Levels of a potential that changes its power in two dimensions, bounded by its classical partition function

In the continuum in two dimensions, H = −∇² + V(r) (ħ = 1, mass ½), with V(r) = 0.5r³/(1 + r). Bound the lowest level E for |m| = 0, 1, 2, 5, 8, 9 and 10, from integrals of the Boltzmann factor e^(−tV). Errors, in brackets, are relative to the kinetic energy.

Bounds are rounded outwards (lower ones down, upper ones up). Errors come from the printed numbers, unless stated otherwise.

Dividing out r^|m| makes each of these levels a ground state in D = 2 + 2|m| dimensions. There the classical partition function is Z = cJ/t^(D/2), with J = ∫r^(D−1) e^(−tV) dr and c = 2^(1−D)/Γ(D/2). Golden–Thompson gives e^(−tE) ≤ Z for every t (Symanzik's bound). One can instead bound the kinetic energy by the density's entropy (log-Sobolev), and then use Gibbs' variational principle. That raises the bound to E ≥ (D ln(e/2) − ln Z)/t, which is exact for an oscillator. For comparison, Hardy's inequality gives E ≥ min[V + 0.25(D − 2)²/r²]. From above, ψ = e^(−tV/2) has the energy ⟨V⟩ + 0.25t²⟨V′²⟩, where V′ = 0.5r²(3 + 2r)/(1 + r)². Integrals are enclosed in interval arithmetic, and errors are measured from the middle of a validated node count's interval.

For m = 0, D = 2, c = 1/2 and 1.10903 < E < 1.10904, with a kinetic energy near 0.602.
- Symanzik, at t = 2.3: J ≈ 0.7428 and ln Z ≈ −1.823, so E ≥ 0.792 (53%).
- Log-Sobolev, at t = 1.66: J ≈ 0.975226, so tE is at least about 0.61371 + 1.22505, and E ≥ 1.1076 (0.24%). Numerically, Gibbs' step causes 77% of the unrounded error.
- The trial state, at t = 1.65: ⟨V⟩ ≈ 0.50954 and ⟨V′²⟩ ≈ 0.8882542, so E ≤ 1.1142 (0.86%).

The log-Sobolev bound in the other sectors:
|m| | c | t | J | ln Z | lower
1 | 1/8 | 1.6 | 1.73228 | −2.47001 | 2.3108 (0.11%)
2 | 1/64 | 1.58 | 5.79153 | −3.77476 | 3.5543 (0.059%)
5 | 1/245760 | 1.535 | 1495.197 | −7.673280 | 7.39772 (0.018%)
8 | 1/5284823040 | 1.514 | 1973427 | −11.625619 | 11.32692 (0.0089%)
9 | 1/190253629440 | 1.51 | 2.754341×10⁷ | −12.961447 | 12.64801 (0.0073%)
10 | 1/7610145177600 | 1.505 | 4.294412×10⁸ | −14.279230 | 13.97341 (0.0061%)

The other two lower bounds, the trial state's upper bound, and the true level with its uncertified kinetic energy:
|m| | Hardy | Symanzik | trial state | E between | ⟨T⟩
1 | 1.06 (101%) | 1.65 (53%) | 2.3166 (0.36%) | 2.31216 and 2.31217 | 1.24
2 | 2.27 (68%) | 2.55 (53%) | 3.5591 (0.19%) | 3.55541 and 3.55542 | 1.90
5 | 6.07 (34%) | 5.34 (53%) | 7.4007 (0.058%) | 7.398429 and 7.398430 | 3.91
8 | 9.98 (23%) | 8.20 (53%) | 11.3292 (0.030%) | 11.327447 and 11.327448 | 5.94
9 | 11.30 (20%) | 9.16 (53%) | 12.6500 (0.023%) | 12.648495 and 12.648496 | 6.63
10 | 12.62 (19%) | 10.12 (53%) | 13.9753 (0.020%) | 13.973858 and 13.973859 | 7.31

Hardy beats Symanzik for |m| = 5, 8, 9 and 10, but never beats log-Sobolev here.